The magnetization curve of the spin-1 Heisenberg J₁–J₂ chain with single-ion anisotropy

Each site n ∈ ℤ has a spin Sₙ of length 1 (ħ = 1), and

H = H₀ − h Sᶻ_total, with H₀ = Σₙ [Sₙ·Sₙ₊₁ + 1.5 Sₙ·Sₙ₊₂ + (Sᶻₙ)²].

Bound M, the ground state's Sᶻ per site, for h ≥ 0.

Bounds on energies, M and h are rounded outwards (lower ones down, upper ones up). Widths come from the printed bounds.

Let e(h) be the ground-state energy per site. At h = 6, the translates of

K = 0.5 S₁·S₂ + 0.5 S₂·S₃ + 1.5 S₁·S₃ + 0.5 (Sᶻ₁)² + 0.5 (Sᶻ₃)² − 2.75 Sᶻ₁ − 0.5 Sᶻ₂ − 2.75 Sᶻ₃

add up to H. The lowest sectors of K begin at −3.826 for total Sᶻ = 0 (7 states), −(19 + √137)/8 ≈ −3.8381 for 1 (6), −3.75 for 2 (3) and −2.5 for 3 (1). So e(6) ≥ −3.839.

Below, L ≤ e comes in the same way from clusters of up to seven spins, with optimized weights. These are separate certificates, which are not printed, and L(6) = −3.381 improves on the bound from K. A matrix-product state with ⟨H₀⟩ ≤ ε and magnetization m (both rounded safely) gives e ≤ U = ε − hm, rounded up. Reversing all spins shows that M ≥ 0 for h > 0. A ground state at h is a trial state at h′, so (h′ − h)M ≤ U(h) − L(h′), and the best h′ on each side gives the last column. A cluster certificate proves M = 1 for h > 9.167.

h | ε | m | U | L | proved M
0 | −1.5721 | 0 | −1.5721 | −1.718 | within ±0.17
0.75 | −1.54 | 0.0637 | −1.5877 | −1.737 | 0 to 0.24
1.5 | −1.4596 | 0.1353 | −1.6625 | −1.816 | 0 to 0.31
2.25 | −1.3245 | 0.2073 | −1.7909 | −1.936 | 0.03 to 0.37
3 | −1.1311 | 0.2809 | −1.9738 | −2.118 | 0.10 to 0.45
3.75 | −0.8767 | 0.3562 | −2.2124 | −2.339 | 0.18 to 0.52
4.5 | −0.5604 | 0.4329 | −2.5084 | −2.636 | 0.26 to 0.59
5.25 | −0.239 | 0.5 | −2.864 | −2.987 | 0.35 to 0.64
6 | 0.2348 | 0.5845 | −3.2722 | −3.381 | 0.42 to 0.72
6.75 | 0.7599 | 0.6666 | −3.7396 | −3.824 | 0.50 to 0.78
7.5 | 1.3636 | 0.75 | −4.2614 | −4.344 | 0.58 to 0.85
8.25 | 2.029 | 0.8333 | −4.8457 | −4.897 | 0.68 to 0.91
9 | 2.9819 | 0.9431 | −5.506 | −5.524 | 0.81 to 0.992
9.75 | 3.5 | 1 | −6.25 | −6.25 | 1

The trial magnetization rises at every step of this grid until it saturates.

At h = 4.5, the rows 3 and 6 give (−2.118 + 2.5084)/1.5 ≤ M ≤ (−2.5084 + 3.381)/1.5. That interval depends on the cluster as follows. The row S₁S₂S₃ beats the −3.839 of K on the same cluster, because K has simple weights in place of the optimal ones.

cluster | L(3) | L(6) | M(4.5) | width, as a part of saturation | time
S₁S₂S₃ | −2.595 | −3.796 | 0 to 0.86 | 86% | 0.07 s
S₁…S₄ | −2.493 | −3.783 | 0.01 to 0.85 | 84% | 0.08 s
S₁…S₅ | −2.218 | −3.455 | 0.19 to 0.64 | 45% | 0.3 s
S₁…S₆ | −2.191 | −3.426 | 0.21 to 0.62 | 41% | 0.9 s
up to 7 spins | −2.118 | −3.381 | 0.26 to 0.59 | 33% | 4 s

The rounded table can't prove an exactly flat plateau, but it limits how wide one can be. A state of magnetization M has ⟨H₀⟩ ≥ L + hM for every row of the first table. To be a ground state it must lie at or below every trial energy, which is possible only between the fields listed here for chosen values of M.

M | ⟨H₀⟩ ≥ | lowest h | highest h
0 | −1.718 | 0 | (−1.3245 + 1.718)/0.2073 ≤ 1.90
1/2 | −0.362 | (−0.362 + 0.8767)/(0.5 − 0.3562) ≥ 3.57 | (0.7599 + 0.362)/(0.6666 − 0.5) ≤ 6.74